¹⁸⁷Pb in the i13/2–p3/2–f5/2–p1/2 shell model with a Gaussian force, spin 1/2

¹⁸⁷Pb is modelled as five neutrons outside an inert ¹⁸²Pb core, in the finite basis of the orbits 0i13/2, 2p3/2, 1f5/2 and 2p1/2 at ε = 0, 0.7, 1 and 1.6 MeV. They interact only through the force v exp(−r₁₂²/(0.6 b)²), for oscillator orbitals of length b, with v = −48 MeV in spin singlets and −12 MeV in triplets. Bound E, the lowest of the 89 levels with spin I = 1/2 and either parity.

Bounds are rounded outwards (lower ones down, upper ones up). Gaps come from the printed numbers, and each set of other percentages is rounded to sum to 100%, counting any unlisted rest.

Some diagonal elements of the interaction V, in MeV:
i13/2–i13/2, J = 0, 2, 4, 6, 8, 10, 12: −1.10, −0.44, −0.23, −0.15, −0.12, −0.10, −0.08
i13/2–p3/2, J = 5…8: −0.25, −0.03, −0.09, −0.04
i13/2–f5/2, J = 4…9: −0.09, −0.07, −0.03, −0.11, −0.02, −0.30
p3/2–p3/2, J = 0, 2: −0.73, −0.24
p3/2–f5/2, J = 1…4: −0.09, −0.12, −0.05, −0.29
f5/2–f5/2, J = 0, 2, 4: −0.67, −0.21, −0.10
Between J = 0 pairs in i13/2, p3/2, f5/2, p1/2, V ≈ [−1.10, −0.27, −0.38, −0.18; −0.27, −0.73, −0.29, −0.46; −0.38, −0.29, −0.67, −0.22; −0.18, −0.46, −0.22, −0.40].

Average over all determinants of (i13/2)⁵. Pair counts times means of the unrounded V are 10·(−0.145) for i13/2–i13/2. With Σε = 0, this centroid, taken without regard to spin, is −1.45.

H is the sum over 10 pairs of V + (ε₁ + ε₂)/4, whose lowest eigenvalues are at least −1.461 (J = 0⁺), −0.532 (J = 2⁺), −0.472 (J = 0⁺) and −0.253 (J = 4⁺). So E ≥ 10·(−1.461) ≥ −14.61. By Sasaki's bound one pair state holds at most (5 − 1)/2 = 2 pairs, so filling the multiplets gives E ≥ 2·(−1.461) + 8·(−0.532) ≥ −7.18.

Minimizing ⟨H⟩ over two-body density matrices that obey necessary conditions gives a lower bound. Coupled to good angular momentum, the matrix has 67 entries, with ⟨I²⟩ = 3/4. D, Q and G require ⟨O†O⟩ ≥ 0 for O = aa, a†a† and a†a, and T1 and T2 require ⟨O†O + OO†⟩ ≥ 0 for a†a†a† and a†a†a, in blocks labelled by the rank and parity of O. Where a row's optimum clearly violates a block not yet imposed, one is named.
conditions | blocks, largest size | E ≥ | gap | violated eigenvalue | time
D | 15, 6 | −10.20 | 505% | G(1⁺): −1.1 | 30 ms
DQ | 30, 6 | −10.20 | 505% | G(1⁺): −1.1 | 50 ms
DG | 35, 9 | −3.59 | 112% | T2(11/2⁺): −0.032 | 80 ms
DQG | 50, 9 | −3.59 | 112% | T2(11/2⁺): −0.032 | 90 ms
+T1 | 80, 16 | −3.59 | 112% | T2(11/2⁺): −0.032 | 0.2 s
+T2 | 115, 50 | −3.55 | 110% | – | 1 s
From above, diagonalization in the better parity sector (2,046 states, 0.5 s) gives −1.71. So −3.55 ≤ E ≤ −1.71 MeV, with the lower bound from the +T2 row, whose own certificate isn't printed. Gaps to that upper bound are shares of 1.68 MeV, the depth of V's lowest eigenvalue.

In the trial state, the DQG certificate's squares make up its gap of 1.88 MeV (G 96%, D 4%). Of its 20 G blocks, these matter most. Listed, from unrounded values, are the lowest eigenvalue at the DQ optimum, the MeV lost if the block is dropped, its squares' value in the trial state, and the main transitions in its leading square.
block | eigenvalue | loss | value | transitions
(1⁺) | −1.08 | 0.23 | 0.43 | 35% p3/2→p3/2, 14% f5/2→f5/2, 12% f5/2→p3/2
(9⁺) | −0.15 | 0.075 | 0.11 | 100% i13/2→i13/2
(3⁺) | −1.08 | 0.023 | 0.26 | 63% i13/2→i13/2, 18% p3/2→p3/2, 10% f5/2→p3/2
(5⁻) | −0.42 | 0.015 | 0.14 | 53% p3/2→i13/2, 38% f5/2→i13/2, 6% i13/2→p3/2
(4⁻) | −0.26 | 0.010 | 0.07 | 94% f5/2→i13/2, 6% i13/2→f5/2

The orbits' occupations (uncertified), and the number of pairs in the fullest J = 0 state:
optimum | i13/2 | p3/2 | f5/2 | p1/2 | pairs
DQ | 2.32 | 1.44 | 0.81 | 0.43 | 7.57
DQG | 4.61 | 0.17 | 0.18 | 0.04 | 1.99
+T1 | 4.61 | 0.17 | 0.18 | 0.04 | 1.99
+T2 | 4.66 | 0.16 | 0.16 | 0.03 | 2.03
diagonalization | 3.88 | 0.46 | 0.23 | 0.43 | 1.13

With ⟨H⟩ ≤ −1.71 added, the last rung proves that the lowest state has, on average, 1.61 to 5.00 nucleons in i13/2, 0.00 to 2.84 in p3/2, 0.00 to 2.29 in f5/2 and 0.00 to 1.23 in p1/2.